Temple and Schur bounds for Fe₂Ni as a triangle

Sites 1, 3 are Fe³⁺ (s = 5/2); site 2 is Ni²⁺ (s = 1). H = Σ J Sᵢ·Sⱼ over 3 bonds (model values, cm⁻¹):
J = 40 on 1–2
J = 36 on 2–3
J = 20 on 1–3
Bound E(S), the lowest energy of total spin S, and find the ground state's spin.

Bounds are rounded outwards (lower ones down, upper ones up), and the squared elements w and the terms of Schur's sum are rounded up. Errors and differences come from the printed numbers.

With S(…) summing spins, H is H₀ = 20 S₁·S₃ + 36 S(1,3)·S₂ plus V = 4 S₁·S₂. If S(1,3) has spin a, H₀ has Kambe's levels ε = −8 a(a+1) + 18 S(S+1) − 211. Also 4 S₁·S₂ ≥ −4×1×(5/2 + 1) = −14.

By Weyl, a sector's nth level is at least its nth ε − 14; ρ is this bound for n = 2. Its first Kambe state has ⟨H⟩ = η ≥ E, where each bond of V adds J × projection factors × the dot product of the groups it joins. V's squared elements w to other states follow from 6j symbols, and only nonzero ones are listed. Temple gives E ≥ η − Σw/(ρ − η) if η < ρ. The Schur complement gives E ≥ L if L < ρ and Σ w/(ε − 14 − L) ≤ η − L.

S = 1, 3 multiplets: a = 2 at ε = −223, 1 at −191, 0 at −175.
  η = −223 + 4×(1/2)×(−3) = −229, and ρ = −205.
  To a = 1 at −191: w = 4²×8/3 < 42.67
  Temple: E ≥ −229 − 42.67/24 ≥ −230.78.
  Schur: L = −230.67 works, as 42.67/25.67 ≤ 1.663 ≤ 1.67.

S = 0, 1 multiplet: a = 1 at ε = −227.
  η = −227 + 4×(1/2)×(−2) = −231, which is E.

Diagonalization certifies −230.202 ≤ E(1) ≤ −230.201. Errors from that upper end, relative to η − E ≈ −229 + 230.201 = 1.201, with Schur and Ritz keeping the lowest Kambe states exactly:
  Weyl: ≥ −237 (566%)
  Temple: ≥ −230.78 (48%)
  1 state: ≥ −230.67 (39%), ≤ −229 (100%)
  2 states: ≥ −230.221 (1.7%), ≤ −230.148 (4.4%)
Second-order perturbation theory, −229 − 42.67/32 ≈ −230.33, is too low by 11% of η − E.

For other spins Weyl gives E(2) ≥ −213 from a = 3, E(3) ≥ −169 from a = 4, E(4) ≥ −105 from a = 5, and no less for the rest. So S = 0 is lowest, by between −230.202 + 231 = 0.798 and −230.201 + 231 = 0.799 cm⁻¹.